Certifying the spin gap of a seven-site cluster with 11 bonds in the Hubbard model

The seven sites have one orbital each, and the 11 bonds are 1–2–3–4–5–6, 1–4, 1–6, 2–4, 2–5, 3–6 and 3–7. The Hamiltonian is H = −Σ tᵢⱼhᵢⱼ + U Σ nᵢ↑nᵢ↓, where hᵢⱼ = Σσ (c†ᵢσ cⱼσ + h.c.) hops along a bond. The hopping tᵢⱼ is −1.5 on 2–3 and 3–4, and −1 on the other bonds, with U = 2.

For four electrons in this finite lattice model, E(S) is the lowest energy with total spin S. Which spin lies lowest, and by how much?

Bounds are rounded outwards (lower ones down, upper ones up, after a tiny safety margin that can shift even round values). Gaps and percentages come from the rounded numbers.

The one-electron levels are −3.140, −1, −0.766, 0, 0.281, 0.767 and 3.858, so four free electrons close a shell below a gap of 0.234. Site by site, the frontier orbitals are (0, 0.71, 0, −0.71, 0, 0, 0) at −1 and (0.36, 0.01, −0.49, 0.01, 0.36, −0.30, 0.64) at −0.766.

S | multiplets | free electrons | E(S) ≤ (numerical eigenvector)
0 | 196 | −8.28 | −7.3642
1 | 210 | −8.05 | −7.3449
2 | 35 | −4.91 | −4.9062

The trial states suggest Δ = E(1) − E(0) ≈ 0.0193, but a positive lower bound on Δ needs a lower bound on E(1) above −7.3642. We minimize ⟨H⟩ over moments for which ⟨A†B⟩ is a positive semidefinite matrix, and verify the dual solution in interval arithmetic. The sector enters as ⟨A†Z⟩ = 0 for Z = Σnᵢ − 4 and the total Sᶻ − S and S⁺, which annihilate a multiplet's top state. Operators that lead to an impossible sector are set to annihilate the state. Moments are averaged over the four permutations of the sites that preserve H. Rung 0 draws A and B from 1, cᵢσ, nᵢ, nᵢ↑nᵢ↓, cᵢ↑cᵢ↓ and the spins Sᵢ, and each later rung adds a family, all together with adjoints, spin-rotated images and i ↔ j.

rung | added | moments | seconds | E(0) ≥ | E(1) ≥ | Δ ≥ | Δ ≤
0 | – | 92 and 165 | 0.08 | −8.1583 | −8.0462 | −0.6820 | 0.8134
1 | nᵢ↓cᵢ↑ on the 7 sites | 126 and 233 | 0.1 | −7.7605 | −7.4202 | −0.0560 | 0.4156
2 | Sᶻᵢcⱼ↑ + S⁻ᵢcⱼ↓ on the 11 bonds | 273 and 555 | 0.4 | −7.4501 | −7.3794 | −0.0152 | 0.1052
3 | Sᶻᵢcₖ↑ + S⁻ᵢcₖ↓ on the 8 pairs i, k two bonds apart | 439 and 959 | 1.0 | −7.3903 | −7.3587 | 0.0055 | 0.0454
4 | nᵢcⱼ↑ on the 11 bonds | 676 and 1475 | 3.0 | −7.3726 | −7.3495 | 0.0147 | 0.0277
5 | c†ᵢσ cⱼσ′ and cᵢσ cⱼσ′ on the 11 bonds | 751 and 1678 | 4.5 | −7.3715 | −7.3478 | 0.0164 | 0.0266
6 | c†ⱼ↓cᵢ↑cᵢ↓ on the 11 bonds | 1023 and 2254 | 8.4 | −7.3666 | −7.3457 | 0.0185 | 0.0217

Rung 3 is the first to prove Δ > 0, and the last bracket is 17% as wide as the expected gap. For the other spins, a certified diagonalization gives E(2) ≥ −4.9063. So the ground state is a singlet, and these bounds put every other spin at least 0.0185 higher. Here the sectors are small enough for verified Cholesky factorizations of H − E. With the numerical eigenvectors they give −7.3643 ≤ E(0) ≤ −7.3642 and −7.3450 ≤ E(1) ≤ −7.3449, so 0.0192 ≤ Δ ≤ 0.0194. The differences of each rung's two lower bounds, 0.3403, 0.0707, 0.0316, 0.0231, 0.0237 and 0.0209 from rung 1 on, are only estimates. At rung 5, a rotation-invariant mixture with only ⟨S²⟩ ≥ 2 has 751 moments and gives E(1) ≥ −7.3626, a loss of 0.0148. Keeping Sᶻ = 1 but dropping the condition on S⁺ gives −7.3478, with no loss at these digits.

Some uncertified moments at rung 6, beside the symmetry-averaged trial states', are:

moment | S = 0, optimum | S = 0, trial | S = 1, optimum | S = 1, trial
⟨Sᶻ₁⟩ | 0.000 | 0.000 | 0.046 | 0.046
⟨Sᶻ₂⟩ | 0.000 | 0.000 | 0.261 | 0.261
⟨Sᶻ₃⟩ | 0.000 | 0.000 | 0.110 | 0.110
⟨Sᶻ₆⟩ | 0.000 | 0.000 | 0.011 | 0.011
⟨Sᶻ₇⟩ | 0.000 | 0.000 | 0.265 | 0.265
⟨h₁₂⟩ | −0.531 | −0.531 | −0.534 | −0.534
⟨h₁₆⟩ | −0.806 | −0.806 | −0.811 | −0.811
⟨h₂₃⟩ | −0.696 | −0.696 | −0.689 | −0.689
⟨h₂₄⟩ | −0.495 | −0.495 | −0.503 | −0.503
⟨h₃₆⟩ | −0.603 | −0.603 | −0.614 | −0.614
⟨h₃₇⟩ | −0.963 | −0.964 | −0.946 | −0.946
electrons per orbital at −1.000 | 1.000 | 1.000 | 1.000 | 1.000
electrons per orbital at −0.766 | 0.987 | 0.988 | 0.987 | 0.988
electrons per orbital at 0.000 | 0.010 | 0.009 | 0.011 | 0.011
electrons per orbital at 0.281 | 0.019 | 0.019 | 0.021 | 0.020

For other values of U the first rungs give these lower bounds on Δ.

U | E(0) ≤ | E(1) ≤ | difference | rung 1 | rung 2 | rung 3 | rung 4 | rung 5 | rung 6
−8 | −19.126 | −13.880 | 5.246 | 4.738 | 4.900 | 4.986 | 5.134 | 5.170 | 5.224
−2 | −10.393 | −9.112 | 1.281 | 1.189 | 1.226 | 1.252 | 1.270 | 1.275 | 1.279
1 | −7.661 | −7.653 | 0.008 | −0.015 | −0.004 | 0.003 | 0.006 | 0.006 | 0.007
4 | −6.946 | −6.917 | 0.029 | −0.164 | −0.056 | −0.008 | 0.014 | 0.018 | 0.024
8 | −6.490 | −6.478 | 0.012 | −0.339 | −0.132 | −0.053 | −0.017 | −0.010 | 0.001
16 | −6.118 | −6.148 | −0.030 | −0.516 | −0.215 | −0.119 | −0.075 | −0.061 | −0.049